The mixture A₄B₂C in a one-dimensional trap, with contact forces

Four bosons A of mass 3, two bosons B of mass 1 and one particle C of mass 6 move in ℝ, each with p²/2m + ½mx² (ħ = ω = 1). A pair at distance r has V = 0.25δ(r) for AA, V = −δ(r) for AB, V = −0.5δ(r) for AC, V = 0 for BB and V = δ(r) for BC. E is the ground-state energy.

Bounds, including those on the pairs' levels, are rounded outwards (lower ones down, upper ones up); a tiny safety margin can shift even round values. The gap and percentages come from the printed numbers.

The total mass is 12 + 2 + 6 = 20. Post's identity makes H − 1/2 a sum of pair terms ½wp² + ½kr² + V, with k = mm′/20 and w = (m + m′)²/(20mm′). For gδ(r) the lowest level is η√(wk), where 2Γ(¾ − η/2)/Γ(¼ − η/2) = −γ and γ = g/(w³k)^¼.
pair | number | k | w | √(wk) | γ | η | level ≥
AA | 6 | 9/20 | 1/5 | 0.3000 | 1.0206 | 0.8981 | 0.2694
AB | 8 | 3/20 | 4/15 | 0.2000 | −4.33013 | −9.3617 | −1.8724
AC | 4 | 9/10 | 9/40 | 0.45000 | −1.57135 | −1.14865 | −0.5169
BB | 1 | 1/20 | 1/5 | 0.1000 | 0 | 0.5000 | 0.0499
BC | 2 | 3/10 | 49/120 | 0.3500 | 2.645 | 1.1578 | 0.4052
So E ≥ 0.5 + 6 × 0.2694 − 8 × 1.8724 − 4 × 0.5169 + 0.0499 + 2 × 0.4052 = −14.0701.

The internal kinetic energy of A₄ and B₂ can be reshared, since any normalized mix of pᵢ − P/N, pⱼ − P′/N′ and two species' relative momentum is conjugate to r, with P and P′ their total momenta. A share s from N bosons of total mass M gives like pairs w = 4s/M, and n unlike pairs √w = Σ√(s(N − 1)²/Mn) + √((M + M′)²/20MM′n). A gives 0.077 (was 3/5) to AA, 0.63 (was 1/10) to AB and 0.293 (was 3/10) to AC; B gives 0.989 (was 3/5) to AB, 0.001 (was 1/10) to BB and 0.01 (was 3/10) to BC (70 ms to optimize).
pair | w, rounded down | √(wk) | γ | η | level ≥
AA | 0.077 × 1/3 ≥ 0.025666 | 0.1075 | 4.760 | 1.2872 | 0.1383
AB | [√(0.63 × 3/32) + √(0.989 × 1/16) + √(49/960)]² ≥ 0.51491 | 0.277915 | −2.643496 | −3.459371 | −0.9615
AC | [√(0.293 × 3/16) + √(9/160)]² ≥ 0.22236 | 0.44735 | −1.58532 | −1.17188 | −0.5243
BB | 0.001 × 2 ≥ 0.0020000 | 0.01000 | 0 | 0.5000 | 0.0049
BC | [√(0.01 × 1/4) + √(2/15)]² ≥ 0.17234 | 0.2274 | 5.0516 | 1.2979 | 0.2951
Now E ≥ 0.5 + 6 × 0.1383 − 8 × 0.9615 − 4 × 0.5243 + 0.0049 + 2 × 0.2951 = −7.8643.

From above take exp(−½Σar²), with a = 0.46 for AA, 0.92 for AB, 1.7 for AC, 0.17 for BB and −0.26 for BC. A pair has ⟨r²⟩ = (1/2)R and ⟨δ⟩ = 1/√(πR), where R is its resistance in a network of conductances a. Modes within A have stiffness 4 × 0.46 + 2 × 0.92 + 1 × 1.7 = 5.38 and within B have stiffness 4 × 0.92 + 2 × 0.17 − 1 × 0.26 = 3.76. Energies are rounded up.
pair | R | (1/4)a(1/m + 1/m′) | (1/4)kR | ⟨V⟩ | all such pairs
AA | 2/5.38 ≈ 0.3717 | 0.0767 | 0.0419 | 0.2314 | 2.1000
AB | (3/4)/5.38 + (1/2)/3.76 + 1/6.797 ≈ 0.4195 | 0.3067 | 0.0158 | −0.8710 | −4.3880
AC | (3/4)/5.38 + 1/6.2405 ≈ 0.2996 | 0.2125 | 0.0675 | −0.5153 | −0.9412
BB | 2/3.76 ≈ 0.5319 | 0.0850 | 0.0067 | 0 | 0.0917
BC | (1/2)/3.76 + 1/3.0145 ≈ 0.4647 | −0.0758 | 0.0349 | 0.8277 | 1.5736
With the centre of mass, E ≤ −1.0639.

So −7.8643 ≤ E ≤ −1.0639. The gap 6.8004 is 56% of the trial state's Σ|⟨V⟩| = 12.1, and resharing closed 48% of Post's. Gaussians of the unrounded widths overshoot the reshared levels by totals of 0.9136 for AA, 3.3052 for AB, 1.0481 for AC, 0.0027 for BB and 1.3204 for BC, leaving 0.2104 for the trial state's extra kinetic energy and rounding. Attraction wins, as E is below the free 3.5. Without the trap this state has internal energy −2.288 or less, so some of the atoms bind by themselves.

Changing only AB gives:
V for AB | A's share to AB | Post | reshared | upper
δ(r) | 0.079 | 2.939 | 3.504 | 6.536
−0.5δ(r) | 0.325 | −2.762 | −1.409 | 1.808
−2δ(r) | 0.87 | −59.087 | −29.439 | −11.209